A sum of squares for two coupled anharmonic coordinates

(a) A particle in two dimensions has H = −∇² + V with V = x⁴/4 + 2y⁴ − 4xy² + 4y² (ħ²/2m = 1). E₀ is its lowest energy. Enclose E₀ between a sum of squares and a Gaussian.
(b) As in (a), with V = x⁴/4 + 2y⁴ − 4xy² + 9y².

Bounds are rounded outwards (lower ones down, upper ones up). Gaps and percentages come from the rounded numbers as printed.

(a) For any real vector field W, H = ΣAᵢ†Aᵢ + U with Aᵢ = ∂ᵢ + Wᵢ and U = V + div W − |W|². So E₀ ≥ min U.

W = (x/2, y/2) has div W = 1 and |W|² = x²/4 + y²/4, so
  U = x⁴/4 + 2y⁴ − 4xy² − x²/4 + 15y²/4 + 1
    = (1/4)(x² − 2y² − 1/2)² + (y² − 3/8)² + (xy − 2y)² + 51/64
and E₀ ≥ 51/64 > 0.79.

W = (x/4, y) has div W = 5/4 and |W|² = x²/16 + y², so
  U = x⁴/4 + 2y⁴ − 4xy² − x²/16 + 3y² + 5/4
    = (1/4)(x² − 8y²/3 − 1/8)² + (2/9)(y² − 3/8)² + (4/3)(xy − 3y/2)² + 311/256
and E₀ ≥ 311/256 > 1.21.

W = (4x/5 − 6y²/5, 6y/5) has div W = 2 and |W|² = 36y⁴/25 − 48xy²/25 + 16x²/25 + 36y²/25, so
  U = x⁴/4 + 14y⁴/25 − 52xy²/25 − 16x²/25 + 64y²/25 + 2
    = (1/4)(x² − 32y²/25 − 32/25)² + (94/625)(y² − 3/47)² + (16/25)(xy − 13y/8)² + 7y²/100 + 1868/1175
and E₀ ≥ 1868/1175 > 1.58.

Upper bound. Let ψ² be Gaussian with variances (α, β) and mean (x₀, 0), so that its kinetic energy is 1/(4α) + 1/(4β). Here ⟨V⟩ = x₀⁴/4 + 3x₀²α/2 + 3α²/4 + 6β² − 4x₀β + 4β. With α = 1/2, β = 1/4 and x₀ = 1/2, E₀ ≤ (1/2 + 1) + (25/64 + 3/8 − 1/2 + 1) = 177/64 < 2.77.

So 1.58 ≤ E₀ ≤ 2.77, a gap of 45% of the zero-point energy. Numerically (uncertified) E₀ ≈ 2.631. On the same scale the lower bounds 0.79, 1.21 and 1.58 miss it by 70%, 54% and 40%, and the upper by 5.3%.

(b) W = (x, y) has div W = 2 and |W|² = x² + y², so
  U = x⁴/4 + 2y⁴ − 4xy² − x² + 8y² + 2
    = (1/4)(x² − 2y² − 2)² + y⁴ + (xy − 2y)² + 2y² + 1
and E₀ ≥ 1.

W = (2x/5, 12y/5) has div W = 14/5 and |W|² = 4x²/25 + 144y²/25, so
  U = x⁴/4 + 2y⁴ − 4xy² − 4x²/25 + 81y²/25 + 14/5
    = (1/4)(x² − 8y²/3 − 8/25)² + (2/9)(y² − 21/50)² + (4/3)(xy − 3y/2)² + 3419/1250
and E₀ ≥ 3419/1250 > 2.73.

W = (2x/3 − 7y²/6, 5y/2) has div W = 19/6 and |W|² = 49y⁴/36 − 14xy²/9 + 4x²/9 + 25y²/4, so
  U = x⁴/4 + 23y⁴/36 − 22xy²/9 − 4x²/9 + 11y²/4 + 19/6
    = (1/4)(x² − 3y²/2 − 8/9)² + 11y⁴/144 + (3/4)(xy − 44y/27)² + 89y²/972 + 481/162
and E₀ ≥ 481/162 > 2.96.

Upper bound. Here ⟨V⟩ = x₀⁴/4 + 3x₀²α/2 + 3α²/4 + 6β² − 4x₀β + 9β. With α = 1/2, β = 1/6 and x₀ = 1/3, E₀ ≤ (1/2 + 3/2) + (355/1296 + 1/6 − 2/9 + 3/2) = 4819/1296 < 3.72.

So 2.96 ≤ E₀ ≤ 3.72, a gap of 21% of the zero-point energy. Numerically (uncertified) E₀ ≈ 3.657. On the same scale the lower bounds 1.00, 2.73 and 2.96 miss it by 73%, 25% and 19%, and the upper by 1.7%.